A lower bound from overlapping impurity models for a 12-site piece of the triangular lattice in the Hubbard model

The sites, with one orbital each, lie on a triangular grid:

   1
 2   3   4   5   6
   7   8       9
10  11  12

The 19 nearest-neighbour bonds are 1–2–3–4–5–6, 7–8, 10–11–12, 1–3, 2–7, 3–7, 3–8, 4–8, 5–9, 6–9, 7–10, 7–11, 8–11 and 8–12. The Hamiltonian is H = −t Σ hᵢⱼ + U Σ nᵢ↑nᵢ↓, where hᵢⱼ = Σσ (c†ᵢσ cⱼσ + h.c.) hops along a bond. Here t = 1 and U = 2, so energies are in units of t.

We bound E₀, the lowest energy of this finite lattice model with 10 electrons, by writing H as small impurity models plus free electrons.

Bounds are rounded outwards (lower ones down, upper ones up). Gaps and their percentages come from the printed numbers.

The one-electron levels are −3.789, −2.183, −1.851, −1.051, −0.315, 0.410, 0.854, 1, 1.342, 1.631, 1.781 and 2.172, so 10 free electrons close a shell below a gap of 0.725. The best determinant found, which breaks spin symmetry with |n↑ − n↓| up to 0.08, gives −14.122 and a Lanczos vector of spin 0 over 627,264 determinants gives E₀ ≤ −14.744. The difference, 0.622, serves as the correlation energy.

Let P be the spin-summed density matrix of free electrons at a temperature τ. For τ = 0.3, the best of seven tried for single sites, the chemical potential is −0.01 and the occupations, each rounded from its full value, are over 1.99 (×3), 1.94, 1.47, 0.39, 0.11, 0.07, 0.02, 0.01 (×2) and under 0.01. In P, site i is tied to just one other orbital, its bath fᵢ ∝ Σ Pᵢⱼcⱼ over j ≠ i. Since 2n↑n↓ = (n − 1)² + (n − 1), we take from H, for each site, the two-orbital piece (nᵢ − 1)² − vΣσ(c†ᵢσfᵢσ + h.c.) + a(nᵢ − 1) + b(Σσ f†ᵢσfᵢσ − 1), with fᵢ normalized. What remains has no interaction, and the lowest energies of all the parts add up to a lower bound, although the fᵢ overlap. A piece's lowest energy is taken over all electron numbers. Below, fᵢ is row i of 100P, rounded and without its smallest entries, for the first of the equivalent sites; v, a and b are tuned; and the slack is the piece's mean in the symmetry-averaged trial state less its bound.

sites | fᵢ ∝ | v | a | b | energy ≥ | slack
1 | 62c₂ + 43c₃ − 16c₁₀ − 13c₄ − 12c₁₁ − 11c₈ − 6c₅ + 6c₁₂ + 4c₆ + 4c₉ | 0.27 | 0.37 | −0.16 | −0.2762 | 0.082
2 | 62c₁ + 48c₃ + 37c₇ − 20c₄ − 12c₁₂ − 10c₈ − 9c₅ + 7c₆ + 7c₉ − 7c₁₁ | 0.56 | 0.5 | −0.05 | −0.7795 | 0.046
3 | 48c₂ + 46c₄ + 43c₁ + 35c₈ + 30c₇ − 13c₁₀ − 12c₁₁ − 10c₁₂ − 8c₆ − 8c₉ + 5c₅ | 0.63 | 0.25 | −0.37 | −0.9220 | 0.055
4 | 50c₈ + 46c₃ + 46c₅ − 20c₂ − 15c₁₀ − 15c₁₁ − 13c₁ − 9c₁₂ − 8c₆ − 8c₉ − 5c₇ | 0.36 | 0.36 | 0.23 | −0.3793 | 0.099
5 | 56c₆ + 56c₉ + 46c₄ − 9c₂ − 9c₁₂ − 6c₁ + 5c₃ − 5c₇ − 5c₁₁ + 4c₈ + 4c₁₀ | 0.53 | 0.02 | −0.57 | −0.7333 | 0.071
6, 9 | 68c₉ + 56c₅ − 9c₈ − 8c₃ − 8c₄ + 7c₂ + 5c₁₁ + 4c₁ + 4c₁₂ + 3c₁₀ | 0.47 | 0.57 | −0.06 | −0.6348 | 0.039
7 | 58c₁₀ + 40c₁₁ + 37c₂ + 30c₃ + 20c₈ − 14c₁₂ − 5c₄ − 5c₅ | 0.43 | 0.06 | −0.42 | −0.5359 | 0.081
8 | 53c₁₂ + 50c₄ + 37c₁₁ + 35c₃ + 20c₇ − 11c₁ − 11c₁₀ − 10c₂ − 9c₆ − 9c₉ + 4c₅ | 0.54 | −0.08 | −0.55 | −0.7287 | 0.070
10 | 58c₇ + 50c₁₁ − 23c₁₂ − 16c₁ − 15c₄ − 13c₃ − 11c₈ + 4c₅ + 3c₆ + 3c₉ | 0.29 | 0.41 | 0.12 | −0.2777 | 0.085
11 | 53c₁₂ + 50c₁₀ + 40c₇ + 37c₈ − 15c₄ − 12c₁ − 12c₃ − 7c₂ − 5c₅ + 5c₆ + 5c₉ | 0.74 | 0.51 | −0.11 | −1.1261 | 0.062
12 | 53c₈ + 53c₁₁ − 23c₁₀ − 14c₇ − 12c₂ − 10c₃ − 9c₄ − 9c₅ + 6c₁ + 4c₆ + 4c₉ | 0.35 | 0.46 | 0.23 | −0.3685 | 0.100

The 12 pieces add up to at least −7.3968. H's one-body matrix less theirs has eigenvalues e = −2.215, −0.891, −0.716, −0.249, −0.247 (twice), −0.244, −0.208, −0.067, 0.651, 0.882 and 1.321, and the remainder is Σ e(n − 1) over those orbitals, plus (U/2)(10 − 12) = −2. With 10 electrons Σ e(n − 1) is at least −6.407, so E₀ ≥ −2 − 6.407 − 7.3968 = −15.8038. The 12 pieces' slacks add up to 0.829, which is 78% of the 1.0598 between this and the upper bound. The pieces take so much hopping that the gap at the Fermi level shrinks from 0.725 to almost nothing in the remainder.

With P unrounded, τ sets how far the baths reach. A piece can also be a bond with its baths (orthogonalized to it and each other), any one-body terms and tuned shares of U. Each bound is found and verified in about 0.2 s for sites and 1.5 s for bonds, and gaps are shares of the correlation energy.

τ | neighbours' share of Σ Pᵢⱼ², i ≠ j | E₀ ≥ from 12 sites | gap | E₀ ≥ from 19 bonds | gap
0.1 | 86% | −16.047 | 209% | −15.143 | 64%
0.2 | 89% | −15.861 | 180% | −15.163 | 67%
0.3 | 91% | −15.782 | 167% | −15.181 | 70%
0.5 | 95% | −15.845 | 177% | −15.182 | 70%
0.7 | 97% | −15.883 | 183% | −15.187 | 71%
1 | 99% | −15.933 | 191% | −15.212 | 75%
2 | 99.9% | −16.080 | 215% | −15.264 | 84%

Without baths, the bounds and gaps are −18.335 (577%) for sites, −17.273 (407%) for bonds and −16.223 (238%) for triples. At best, −15.143 ≤ E₀ ≤ −14.744. At other U, the best of those temperatures give:

U | best determinant | E₀ ≤ | τ | E₀ ≥ from sites | gap | τ | E₀ ≥ from bonds | gap
0.5 | −17.3081 | −17.3476 | 0.1 | −17.4455 | 248% | 0.1 | −17.3773 | 75%
1 | −16.242 | −16.400 | 0.2 | −16.767 | 232% | 0.1 | −16.511 | 70%
4 | −10.440 | −12.283 | 0.5 | −14.551 | 123% | 1 | −13.286 | 54%
8 | −7.266 | −9.654 | 1 | −13.251 | 151% | 2 | −11.334 | 70%